3-state Potts model on the edge-decorated honeycomb lattice, with J₁, J₂ and J₃

The infinite edge-decorated honeycomb lattice has sites (2,0), (0,2) of type A and (3,0), (1,1), (0,3) of type B, repeated with periods (2,2) and (−2,4), with metric R² = x² + xy + y². Each site has one of 3 colours s, and H = Σ J δ(sᵢ, sⱼ), counting each pair once, with couplings labelled by symmetry class.

class | R² | example | pairs per site
1 | 1 | (2,0) to (1,1), A–B | 6/5
2 | 3 | (3,0) to (1,1), B–B | 6/5
3 | 4 | (2,0) to (0,2), A–A | 3/5

Bound the ground-state energy per site, E₀, for (J₁, J₂, J₃) = (−12, 5, 3), (−6, 5, 3) and (−6, 1, 1).

With spatial averages P = ⟨δ(sᵢ, sⱼ)⟩, the energy per site is E = (6/5)J₁P₁ + (6/5)J₂P₂ + (3/5)J₃P₃. An inequality that holds in every state of a small cluster can be averaged over all the cluster's symmetry images. That makes it a linear constraint on these moments in any configuration, periodic or not. Below, a, b, c, … are the values on a cluster's sites, in order, and brackets give the classes of their pairs. Each step adds a constraint that the last optimum violates, and minimizes E again. The steps were picked from a wider search, with the final certificate known.

For (−12, 5, 3), E = −(72/5)P₁ + 6P₂ + (9/5)P₃. Term by term, E ≥ −72/5 at the moments (P₁, P₂, P₃) = (1, 0, 0).
On the triangle a (2,0), b (3,0), c (1,1) [ab, ac in class 1; bc in 2], weights −1, 1, 1 give ⟨Σ N²⟩ = 3 − 4P₁ + 2P₂ ≥ 1, or L₁ = 1 − 2P₁ + P₂ ≥ 0. Here N is the total weight of the sites of one colour, and 3 integers with a given sum have the least Σ N² when as equal as possible. It was −1 at the last optimum; now linear programming gives E ≥ −42/5 at (1, 1, 0).
On the straight row a (2,0), b (1,1), c (0,2) [ab, bc in 1; ac in 3], weights 1, −1, 1 give ⟨Σ N²⟩ = 3 − 4P₁ + 2P₃ ≥ 1, or L₂ = 1 − 2P₁ + P₃ ≥ 0. It was −1; now E ≥ −36/5 at (1/2, 0, 0).
On the centred triangle a (2,−1), b (2,0), c (3,0), d (1,1) [ab, bc, bd in 1; ac, ad, cd in 2], weights 1, −1, 1, 1 give ⟨Σ N²⟩ = 4 − 6P₁ + 6P₂ ≥ 1+1, or L₃ = 1 − 3P₁ + 3P₂ ≥ 0. It was −1/2; now E ≥ −7 at (2/3, 1/3, 1/3).
The certificate is E + 7 = (24/5)L₁ + (9/5)L₂ + (2/5)L₃, in which no term is negative. From above, a search of periodic cells suggests colour 1 at (1,1), (0,2), (1,4); colour 2 at (0,3), (0,4), (1,7); otherwise colour 3, with periods (2,2), (6,−6) (10-site cell). Per cell 8 of 12, 4 of 12 and 2 of 6 pairs are alike, which matches the optimum, so E₀ = −7.
Relative to the ordering energy (a uniformly random configuration’s energy minus this one’s), −11/5 + 7 = 24/5, the gap went 154%, 29%, 4.2%, 0, and dropping one constraint reopens it to 33% (L₁), 29% (L₂) or 4.2% (L₃). For general couplings the multipliers are (−6J₁ − 6J₂ − 6J₃)/5 on L₁, 3J₃/5 on L₂ and (2J₁ + 4J₂ + 2J₃)/5 on L₃. Varying J₂ alone, the proof holds for 9/2 ≤ J₂ ≤ 9. Below 9/2 the structure is beaten by colour 1 everywhere, with moments (1, 1, 1). Above 9 it is beaten by colour 1 at (1,1), (0,2), (1,4); colour 2 at (3,0), (4,0), (1,7); otherwise colour 3, with periods (2,2), (6,−6) (10-site cell), with moments (1/2, 1/6, 0).

For (−6, 5, 3), E = −(36/5)P₁ + 6P₂ + (9/5)P₃. With L₁ to L₃, E ≥ −13/5 at (1/2, 1/6, 0).
The certificate is E + 13/5 = (3/5)L₂ + 2L₃ + (6/5)P₃. Take colour 1 at (1,1), (0,2), (1,4); colour 2 at (3,0), (4,0), (1,7); otherwise colour 3, with periods (2,2), (6,−6) (10-site cell). Per cell 6 of 12, 2 of 12 and 0 of 6 pairs are alike, which matches the optimum, so E₀ = −13/5.
Relative to the ordering energy, 1/5 + 13/5 = 14/5, dropping one constraint reopens the gap to 7.1% (L₂) or 36% (L₃). The simpler choice of colour 1 everywhere has moments (1, 1, 1), so the certificate's nonzero terms are L₃ = 1 and P₃ = 1, and it lies 2·1 + (6/5)·1 = 16/5 above the lower bound.

For (−6, 1, 1), E = −(36/5)P₁ + (6/5)P₂ + (3/5)P₃. With L₁ to L₃, E ≥ −27/5 at (1, 1, 1).
The certificate is E + 27/5 = (6/5)L₁ + (3/5)L₂ + (18/5)(1 − P₁). Take colour 1 everywhere. Per cell 6 of 6, 6 of 6 and 3 of 3 pairs are alike, which matches the optimum, so E₀ = −27/5.
Relative to the ordering energy, −9/5 + 27/5 = 18/5, dropping one constraint reopens the gap to 11% (L₁) or 17% (L₂). As P₂ = 1 + L₁ − 2(1 − P₁), and P₂ ≤ 1 always, any configuration within ε of E₀ has 1 − (5/9)ε ≤ P₂ ≤ 1.

The searches whose results were kept took under 0.01 s, with candidate clusters and inequalities already listed.